Five strictly correlated electrons in a harmonic dot

In the continuous plane, five electrons have the angle-averaged density ρ of oscillator orbitals of unit length. By radial nodes and angular momentum, the occupations are 1 in (0, 0), 2 in (0, 1), 1 in (1, 0) and 1 in (0, 2). Pairs at distance d repel with w = 1/d. V is the least mean repulsion of any plan, a joint distribution of the 5 positions with density ρ.

Bounds on V and on integrals are rounded outwards (lower ones down, upper ones up), and percentages come from the printed numbers unless stated otherwise. The tangent's constant term is rounded down.

For a closed-form bound, project each position stereographically to a unit vector X in three dimensions, with r = 1.3 on the equator. Then 1/d = cc′/|X − X′| for c² = 2.6/(1.69 + r²). By its tangent in |X − X′|² near 1.6², 1/|X − X′| is at least 0.6933 + 0.2441 X·X′. The pair sums are squares of Σc and ΣcX less self-terms, and a mean square is at least the squared mean. With ∫ρc ≥ 4.384, ∫ρc² ≤ 4.016 and |∫ρcX| ≥ 0.58, this gives V ≥ ½[0.6933(4.384² − 4.016) + 0.2441(0.58² − 4.016)] ≥ 4.82.

Upper bounds. The mean number N(r) within r is 1, 2, … at r = 0.788, 1.18, 1.51, 1.88. Cut ρ into 2000 thin annuli of equal weight, deal them into 400 equally likely configurations, optimize each one's angles and rotate it at random. Placing electrons at N(r) = t, 1 + t, 2 + t, … for 0 < t < 1 gives V ≤ 5.0351, the zigzag t, 2 − t, 2 + t, 4 − t, 4 + t gives 4.9834, and annealing the deal gives 4.9732 (4 s).

Lower bounds. Suppose w ≥ g = u(r) + u(r′) + Σ_{l≤L} K_l(r, r′) cos lθ at all radii and mutual angles θ, where each kernel K_l is positive semidefinite. Summed over all pairs and self-pairs, its term is a sum of squared multipole moments, which average at least those of ρ (zero for l > 0). So V ≥ 4∫ρu + ½∬ρρK₀ − ½Σ∫ρK_l(r, r). A semidefinite program finds g in 18 radial splines, and interval arithmetic checks it everywhere, lowering it slightly where needed. Gaps to the best plan are relative to its repulsion:
L | unknowns | V ≥ | gap | time | g at r = r′ = 1.3
0 | 171 | 4.0200 | 19% | 5 s | 0.385
1 | 342 | 4.8267 | 2.9% | 6 s | 0.535 + 0.193 cos θ
2 | 513 | 4.9618 | 0.23% | 6 s | 0.606 + 0.284 cos θ + 0.063 cos 2θ
3 | 684 | 4.9674 | 0.12% | 8 s | 0.628 + 0.316 cos θ + 0.085 cos 2θ + 0.012 cos 3θ
4 | 855 | 4.9675 | 0.11% | 11 s | 0.629 + 0.317 cos θ + 0.085 cos 2θ + 0.012 cos 3θ
Terms of g under 0.0005 in size are left out.

So 4.9675 ≤ V ≤ 4.9732. What follows is uncertified. In the best plan, multipole fluctuations account for 7% of the unrounded gap (l = 0), 32% (l = 1), 3% (l = 2), 15% (l = 3) and 4% (l = 4). The rest is any other l, w − g on the plan's pairs, and discretization.

The bound's derivative approximates the Kantorovich potential v = δV/δρ; a trap −v would balance the repulsion. The last three columns are averages over the best plan, for an electron at r and for the count within r:
r | N(r) | ρ | v − v(2.4) | r² × outward force | distance to nearest neighbour | count's variance
0.32 | 0.20 | 0.58 | 1.50 | 0.03 | 1.5 | 0.16
0.59 | 0.60 | 0.49 | 1.37 | 0.20 | 1.5 | 0.24
0.82 | 1.07 | 0.44 | 1.21 | 0.56 | 1.4 | 0.07
1 | 1.51 | 0.41 | 1.06 | 0.89 | 1.5 | 0.26
1.2 | 2.05 | 0.39 | 0.890 | 1.27 | 1.5 | 0.47
1.3 | 2.35 | 0.37 | 0.802 | 1.46 | 1.5 | 0.45
1.5 | 2.96 | 0.32 | 0.630 | 1.85 | 1.6 | 0.12
1.7 | 3.54 | 0.26 | 0.468 | 2.25 | 1.6 | 0.31
1.8 | 3.81 | 0.22 | 0.391 | 2.44 | 1.7 | 0.36
2.1 | 4.42 | 0.12 | 0.181 | 2.90 | 1.8 | 0.24
2.4 | 4.77 | 0.052 | 0 | 3.22 | 2.0 | 0.18

How closely the rounded series for g follow w at r = r′ = 1.3:
θ | w | L = 1 | L = 2 | L = 4
15° | 2.947 | 0.721 | 0.935 | 1.017
30° | 1.486 | 0.702 | 0.883 | 0.946
45° | 1.005 | 0.671 | 0.807 | 0.845
60° | 0.769 | 0.632 | 0.717 | 0.733
75° | 0.632 | 0.585 | 0.625 | 0.629
90° | 0.544 | 0.535 | 0.543 | 0.544
105° | 0.485 | 0.485 | 0.478 | 0.482
120° | 0.444 | 0.439 | 0.433 | 0.440
150° | 0.398 | 0.368 | 0.392 | 0.397
180° | 0.385 | 0.342 | 0.385 | 0.385

Each program's dual is a relaxed pair distribution. In any plan 5 + 2⟨Σ_{i<j} cos lθ⟩ is a mean square, but these distributions need to keep it nonnegative only for l ≤ L:
l | L = 1 | L = 2 | L = 4 | plan
1 | 0.2 | 0.3 | 0.5 | 0.5
2 | −11 | 0.4 | 0.5 | 0.5
3 | 16 | −5 | 0.5 | 0.9
4 | 13 | 19 | 13 | 12
5 | −6 | 1.7 | 2.8 | 6
6 | 4 | 6 | 6 | 3

Some of the plan's configurations, as radii and angles from the outermost, with their repulsion before rounding:
1.9 at 0°, 1.5 at 94°, 1.5 at 267°, 1.3 at 180°, 0.23 at 2°: repulsion 5.03
2.1 at 0°, 1.6 at 100°, 1.4 at 269°, 1.1 at 184°, 0.40 at 14°: repulsion 4.99
2.3 at 0°, 1.7 at 111°, 1.3 at 278°, 0.97 at 191°, 0.53 at 35°: repulsion 4.97
2.9 at 0°, 1.5 at 97°, 1.5 at 265°, 0.84 at 181°, 0.64 at 1°: repulsion 4.77
2.6 at 0°, 1.8 at 125°, 1.1 at 290°, 0.86 at 200°, 0.74 at 49°: repulsion 4.89